Exact dimer ground states of a spin-(1, 1, ½) chain with one dimer and a lone spin per cell

Each cell n ∈ ℤ has spins aₙ, bₙ and cₙ of lengths 1, 1 and ½ (ħ = 1), in that order. With Tₙ = aₙ + bₙ,

H = D + λV, D = Σₙ 0.5 Tₙ², V = Σₙ [cₙ·Tₙ₊₁ − cₙ·Tₙ].

Singlets on these dimers have energy 0. Bracket the range −λ₋ ≤ λ ≤ λ₊ in which no state is lower.

Bounds are rounded outwards (lower ones down, upper ones up). Percentages come from the printed bounds.

If C is a spin, or a sum of spins, outside a dimer of total spin T, and has length at most ℓ, then −r T²/2 ≤ C·T ≤ ℓ T²/2, with r = 1 for ℓ = ½ and ℓ + 1 otherwise, the triplet being the worst case. H ≥ 0 as long as each dimer's term in D pays for its terms in λV.

For λ > 0, the terms of V, grouped by dimer, obey cₙ₋₁·Tₙ − cₙ·Tₙ ≥ −(1 + 1/2) Tₙ²/2, so λ₊ ≥ 2/3. H is also the sum of the translates of

0.5 T₂² + λ[c₁·T₂ − c₂·T₂],

which on c₁…c₂ first turns negative at |λ| = 0.7071 for total spin 1 and 1.2247 for 2 (and no sooner for any other), so λ₊ ≥ 0.707.

Any state with ⟨λV⟩ < 0 wins once |λ| > ⟨D⟩/|⟨V⟩|. Trial states that gained little or nothing are left out. As a product state that repeats every two cells, couple a₁ with b₁ to a singlet, so that ⟨a₁·b₁⟩ = −2; couple c₁ + a₂ (spin 3/2) with b₂ to total spin ½, pointing up, so that ⟨c₁·b₂⟩ = −5/6, ⟨a₂·b₂⟩ = −5/3, ⟨cᶻ₁⟩ = 5/18, ⟨aᶻ₂⟩ = 5/9 and ⟨bᶻ₂⟩ = −1/3; point c₂ up. Per cell this has ⟨D⟩ = 1/6 and ⟨V⟩ = −2/9, so λ₊ ≤ 3/4. The best state of a finite run, with singlets and unpolarized lone spins elsewhere, gives λ₊ ≤ 0.7072 on c₁…c₂ (total spin 1). Sharing each term among its copies in a cluster, equally or optimally, gives these lower bounds on λ₊:

best cluster tried of each length | equal shares | optimized | short of 0.7072 by | time
c₁…c₂ | 0.7071 | 0.7071 | 0.014% | 0.02 s

So 0.7071 ≤ λ₊ ≤ 0.7072. The lower bound comes from the row c₁…c₂, and the upper from the finite run c₁…c₂, by separate certificates that are not printed.

For λ < 0, the terms of −V, grouped by dimer, obey cₙ·Tₙ − cₙ₋₁·Tₙ ≥ −(1 + 1/2) Tₙ²/2, so λ₋ ≥ 2/3. H is also the sum of the translates of

0.5 T₂² + λ[c₁·T₂ − c₂·T₂],

which on c₁…c₂ first turns negative at |λ| = 0.7071 for total spin 1 and 1.2247 for 2 (and no sooner for any other), so λ₋ ≥ 0.707.

As a product state that repeats every two cells, couple a₁ with b₁ to a singlet, so that ⟨a₁·b₁⟩ = −2; couple a₂ + c₂ (spin 3/2) with b₂ to total spin ½, pointing up, so that ⟨a₂·b₂⟩ = −5/3, ⟨b₂·c₂⟩ = −5/6, ⟨aᶻ₂⟩ = 5/9, ⟨cᶻ₂⟩ = 5/18 and ⟨bᶻ₂⟩ = −1/3; point c₁ up. Per cell this has ⟨D⟩ = 1/6 and ⟨V⟩ = 2/9, so λ₋ ≤ 3/4. Finite runs give λ₋ ≤ 0.7072 on c₁…c₂ (total spin 1). Clusters give these lower bounds on λ₋:

best cluster tried of each length | equal shares | optimized | short of 0.7072 by | time
c₁…c₂ | 0.7071 | 0.7071 | 0.014% | 0.02 s

So 0.7071 ≤ λ₋ ≤ 0.7072. The lower bound comes from the row c₁…c₂, and the upper from the finite run c₁…c₂, by separate certificates that are not printed.